Proving the ground-state spin of a seven-site cluster with 16 bonds as a site energy varies

The seven sites have one orbital each, and the 16 bonds are 1–2–…–7, 1–3, 1–4, 1–5, 1–6, 1–7, 2–4, 2–5, 2–6, 2–7 and 3–7. The Hamiltonian is H = −t Σ hᵢⱼ + U Σ nᵢ↑nᵢ↓ + V Σ (nᵢ − 1)(nⱼ − 1), where hᵢⱼ = Σσ (c†ᵢσ cⱼσ + h.c.) hops along a bond. Here t = −1, U = 12 and V = 3 on the bonds, so energies are in units of |t|.

Let H(λ) be this Hamiltonian with the energy of sites 3, 4 and 5 raised by λ. E(S) is the finite model's lowest energy with four electrons and total spin S. Which spin is lowest at each point of 1.5 ≤ λ ≤ 5?

Lower bounds are rounded down, intervals where the spin is proved are rounded inwards, and those that contain a crossing outwards. Percentages come from the printed intervals.

Values on a grid prove nothing in between, but each E is a minimum of functions linear in λ, and so is concave. It therefore lies above the chord through any two lower bounds, between their points, and below the straight line ⟨H(λ)⟩ of any one trial state, whose slope is that state's occupation of the shifted sites. The lower bounds below come from verified Cholesky factorizations (the numbers of multiplets are 196 for S = 0, 210 for S = 1 and 35 for S = 2; 0.2 s in all), and the lines from the lowest state at each point, rounded upwards.

λ | E(0) ≥ | line above E(0) | E(1) ≥ | line above E(1) | E(2) ≥ | line above E(2)
1.5 | 0.8527 | −0.7603 + 1.0754λ | 0.7404 | −0.9227 + 1.1088λ | 0.6240 | −1.0841 + 1.1389λ
3 | 2.2781 | −0.0632 + 0.7805λ | 2.2521 | −0.3356 + 0.8626λ | 2.2444 | −0.8128 + 1.0192λ
3.3 | 2.4979 | 0.2453 + 0.6827λ | 2.4996 | −0.0898 + 0.7847λ | 2.5456 | −0.7146 + 0.988λ
3.5 | 2.6275 | 0.4813 + 0.6133λ | 2.6506 | 0.114 + 0.7248λ | 2.7408 | −0.6309 + 0.9634λ
4 | 2.8919 | 1.0954 + 0.4492λ | 2.9725 | 0.7245 + 0.5621λ | 3.2034 | −0.323 + 0.8817λ
5 | 3.2238 | 2.0135 + 0.2421λ | 3.3961 | 1.8403 + 0.3112λ | 3.9598 | 0.9033 + 0.6114λ

The lines above E(2) from λ = 1.5 and 3 meet at λ ≈ 2.2665, at a height of 1.4972. The nearest rival chord, under E(1), is at 1.5129 there and clears both ends too, so S = 2 on that whole interval. Between λ = 3 and 3.3, the chord under E(1) minus the line −0.8128 + 1.0192λ above E(2) goes from 0.0073 to −0.05096, which gives S = 2 from 3 up to 3.037. Between λ = 3.3 and 3, the chord under E(1) minus the line 0.2453 + 0.6827λ above E(0) goes from 0.00139 to −0.0413, which gives S = 0 from 3.3 down to 3.291. The points were chosen one at a time, each near the middle of a long stretch that was still open. Using every interval's chords and the lines from its two ends, they decide this much:

point added | proved | share of the range left open
1.5 and 5 | S = 2 on (1.5, 1.8); S = 0 on (4.67, 5) | 82%
3 | S = 2 on (1.5, 3.01); S = 0 on (4.48, 5) | 42%
4 | S = 2 on (1.5, 3.02); S = 1 on (3.09, 3.1); S = 0 on (3.71, 5) | 19%
3.5 | S = 2 on (1.5, 3.03); S = 1 on (3.06, 3.15); S = 0 on (3.38, 5) | 7.4%
3.3 | S = 2 on (1.5, 3.037); S = 1 on (3.056, 3.265); S = 0 on (3.291, 5) | 1.3%

The quintet and the triplet cross somewhere in 3.037 ≤ λ ≤ 3.056. At λ = 3 their lines' slopes are 1.0192 and 0.8626, so raising λ favours the triplet. The triplet and the singlet cross somewhere in 3.265 ≤ λ ≤ 3.291. At λ = 3.3 their lines' slopes are 0.7847 and 0.6827, so raising λ favours the singlet.